The magnetization curve of the spin-(1, 1, ½) Heisenberg chain of edge-sharing pentagons

Each cell n ∈ ℤ has spins aₙ, bₙ and cₙ of lengths 1, 1 and ½ (ħ = 1), and

H = H₀ − h Sᶻ_total, with H₀ = Σₙ [aₙ·bₙ₊₁ + bₙ·cₙ + cₙ·aₙ₊₁ + aₙ·bₙ].

Bound M, the ground state's Sᶻ per cell, for h ≥ 0.

Bounds on energies, M and h are rounded outwards (lower ones down, upper ones up). Widths come from the printed bounds.

Let e(h) be the ground-state energy per cell. At h = 2.4, the translates of

K = a₁·b₂ + b₁·c₁ + c₁·a₂ + 0.5 a₁·b₁ + 0.5 a₂·b₂ − 1.5 aᶻ₁ − 0.9 aᶻ₂ − 0.75 bᶻ₁ − 1.65 bᶻ₂ − 2.4 cᶻ₁

add up to H. The lowest sectors of K begin at −4.387 for total Sᶻ = −½ (35 states), −4.844 for ½ (35), −4.928 for 3/2 (26) and −4.873 for 5/2 (14). So e(2.4) ≥ −4.928.

Below, L ≤ e comes in the same way from clusters of up to eight spins, with optimized weights. These are separate certificates, which are not printed, and L(2.4) = −4.758 improves on the bound from K. A matrix-product state with ⟨H₀⟩ ≤ ε and magnetization m (both rounded safely) gives e ≤ U = ε − hm, rounded up. Reversing all spins shows that M ≥ 0 for h > 0. A ground state at h is a trial state at h′, so (h′ − h)M ≤ U(h) − L(h′), and the best h′ on each side gives the last column. A cluster certificate proves M = 2.5 for h > 4.501.

h | ε | m | U | L | proved M
0 | −3.4147 | 0 | −3.4147 | −3.64 | within ±0.41
0.4 | −3.3695 | 0.1709 | −3.4378 | −3.69 | 0 to 0.55
0.8 | −3.2667 | 0.3416 | −3.5399 | −3.78 | 0 to 0.70
1.2 | −3.12 | 0.5 | −3.72 | −3.902 | 0.06 to 0.83
1.6 | −3.12 | 0.5 | −3.92 | −4.095 | 0.19 to 1.05
2 | −2.3696 | 0.9402 | −4.25 | −4.381 | 0.43 to 1.23
2.4 | −1.9127 | 1.148 | −4.6679 | −4.758 | 0.71 to 1.42
2.8 | −1.3526 | 1.3631 | −5.1692 | −5.232 | 1.02 to 1.59
3.2 | −0.7776 | 1.5563 | −5.7577 | −5.802 | 1.31 to 1.78
3.6 | 0.0219 | 1.7926 | −6.4314 | −6.469 | 1.57 to 1.96
4 | 0.7525 | 1.985 | −7.1875 | −7.214 | 1.79 to 2.12
4.4 | 1.7053 | 2.2108 | −8.0222 | −8.034 | 2.02 to 2.45
4.8 | 3 | 2.5 | −9 | −9 | 2.5

The trial states stay at m ≈ 1/2 (1/5 of saturation) from h = 1.2 to 1.6, but with U − L up to 0.182 there, M is held only loosely. The trial state at h = 1.2 has, averaged over n, ⟨aᶻₙ⟩ = −0.310, ⟨bᶻₙ⟩ = 0.547, ⟨cᶻₙ⟩ = 0.262, ⟨aₙ·bₙ₊₁⟩ = −1.248, ⟨bₙ·cₙ⟩ = −0.001, ⟨cₙ·aₙ₊₁⟩ = −0.764 and ⟨aₙ·bₙ⟩ = −1.107.

At h = 1.6, the rows 0.4 and 2.4 give (−3.69 + 3.92)/1.2 ≤ M ≤ (−3.92 + 4.758)/0.8. That interval depends on the cluster (a run of sites in the order a₁, b₁, c₁, a₂, …) as follows. The row a₁…b₂ beats the −4.928 of K on the same cluster, because K has simple weights in place of the optimal ones.

best of up to three clusters of each length, by the sum of both L | L(0.4) | L(2.4) | M(1.6) | width, as a part of saturation | time
a₁…b₂ | −3.976 | −4.907 | 0 to 1.24 | 50% | 0.08 s
a₁…c₂ | −3.908 | −4.889 | 0.01 to 1.22 | 48% | 0.2 s
c₁…c₃ | −3.829 | −4.864 | 0.07 to 1.18 | 44% | 0.4 s
first table (up to 8 spins) | −3.69 | −4.758 | 0.19 to 1.05 | 34% | 0.7 s

The rounded table can't prove an exactly flat plateau, but it limits how wide one can be. A state of magnetization M has ⟨H₀⟩ ≥ L + hM for every row of the first table. To be a ground state it must lie at or below every trial energy, which is possible only between the fields listed here for chosen values of M.

M | ⟨H₀⟩ ≥ | lowest h | highest h
1/2 | −3.295 | (−3.295 + 3.4147)/0.5 ≥ 0.23 | (−2.3696 + 3.295)/(0.9402 − 0.5) ≤ 2.11
3/2 | −1.002 | (−1.002 + 1.9127)/(1.5 − 1.148) ≥ 2.58 | (0.0219 + 1.002)/(1.7926 − 1.5) ≤ 3.50